The second electron miniband of a CdTe/CdMgTe superlattice with five layers in 14.2 nm

At zero in-plane momentum, an electron's envelope u(z) has H = −(d/dz) p (d/dz) + V, with p = (38.1/m) meV nm² for a relative mass m. These model layers repeat without end:

layer | material | d (nm) | V (meV) | m
1 | Cd0.7Mg0.3Te | 1.2 | 360 | 0.12
2 | CdTe | 5 | 0 | 0.1
3 | Cd0.7Mg0.3Te | 0.8 | 360 | 0.12
4 | CdTe | 6 | 0 | 0.1
5 | Cd0.9Mg0.1Te | 1.2 | 120 | 0.11

Enclose miniband 2 for all Bloch vectors, in meV.

All bounds are rounded outwards (lower ones down, upper ones up). Widths, gaps and percentages come from the printed bounds.

A free (Neumann) cut lets u jump, so it can only lower the levels. A hard (Dirichlet) one forces u = 0, and can only raise them. Neither leaves any dependence on the Bloch vector. Cutting all five interfaces leaves boxes with levels V + p(jπ/d)², from j = 0 if free and j = 1 if hard. Here p ≈ 317.5, 381.0, 317.5, 381.0, 346.4 and pπ²/d² ≈ 2176, 150.4, 4896, 104.5, 2374. Rounded outwards, the free levels start 0, 0, 104 and the hard ones 105, 151, 418.

Cutting through the middles of layers 1 and 3 leaves two wells.

between layers | lowest free levels ≥ | lowest hard levels ≤
1 and 3 | 43.0, 204.3 | 101.6, 407.5
3 and 1 | 34.5, 146.7 | 59.8, 236.7

Sorted, these put miniband 2 in [43.0, 101.6] and miniband 3 above 146.7, which proves a gap between them.

Each level is certified by a count. A layer's solution with end values u and w gives ⟨H − E⟩ = a(u² + w²) − 2buw, where q = √(|E − V|/p), a = pq cot qd and b = pq/sin qd (hyperbolic if E < V). Adding these forms gives an exact Schur complement, a cyclic matrix in which neighbouring interfaces couple by −b (the last by +b if u is antiperiodic). So the levels below E number Σ ⌊qd/π⌋, over layers with E > V, plus that matrix's negative pivots (Wittrick–Williams).

By Floquet theory the bottom of miniband 2 is the second antiperiodic level. At E = 66.1, with p and q unrounded in the later columns:

layer | E − V | q | qd | a | b
1 | −293.9 | 0.9621 | 1.155 | 372.87 | 213.81
2 | 66.1 | 0.4165 | 2.083 | −89.15 | 182.02
3 | −293.9 | 0.9621 | 0.770 | 472.32 | 360.24
4 | 66.1 | 0.4165 | 2.499 | −212.05 | 264.86
5 | −53.9 | 0.3945 | 0.473 | 309.88 | 278.13

From the interface before layer 1, the diagonal is 682.75, 283.72, 383.17, 260.27, 97.83 and the corner entry 278.13. These rounded entries have pivots 683, 217, 230, −303, 0.99, of the same signs as the exact ones, so the count is 0 + 1 = 1 and the bottom is above 66.1.

The top of miniband 2 is the second periodic level. At E = 79.8:

layer | E − V | q | qd | a | b
1 | −280.2 | 0.9394 | 1.127 | 368.19 | 215.87
2 | 79.8 | 0.4577 | 2.288 | −152.16 | 231.42
3 | −280.2 | 0.9394 | 0.752 | 468.92 | 361.84
4 | 79.8 | 0.4577 | 2.746 | −417.46 | 452.41
5 | −40.2 | 0.3407 | 0.409 | 304.54 | 280.75

From the interface before layer 1, the diagonal is 672.73, 216.03, 316.76, 51.46, −112.92 and the corner entry −280.75. These rounded entries have pivots 673, 147, −48.2, 2770, −2.9, of the same signs as the exact ones, so the count is 0 + 2 = 2 and the top is below 79.8.

Bisecting on the same count gives the levels for each choice of cut:

cut at | bottom ≥ | top ≤ | excess over the last row's width | time
every interface | 0 | 151 | 1009% | –
every barrier | 43.0 | 101.6 | 330% | 0.1 s
middle of layer 1 only | 62.3 | 83.8 | 58% | 63 ms on average
middle of layer 2 only | 65.1 | 162.2 | 613% | –
middle of layer 3 only | 51.9 | 86.4 | 153% | –
middle of layer 4 only | 43 | 158 | 744% | –
middle of layer 5 only | 65.5 | 81.8 | 20% | –
no cut | 66.13 | 79.75 | – | 62 ms

The free cut in layer 3 loses about 14 at the bottom. Adding γu² just after it and subtracting γu² just before it changes nothing in the uncut crystal, but makes the bound 63.22 at γ = −160, 66.13 at γ = −310 and 61.90 at γ = −630 meV nm. These γ are chosen from the uncut crystal's edge state, as about half, once and twice its p(du/dz)/u ≈ −314 there.

With no cut, the bottom is also at most 66.14 and the top at least 79.74, so the width lies in [13.60, 13.62]. Miniband 1 ends in [43.34, 43.35], so the gap below lies in [22.78, 22.80]. Miniband 3 starts in [164.02, 164.03], so the gap above lies in [84.27, 84.29].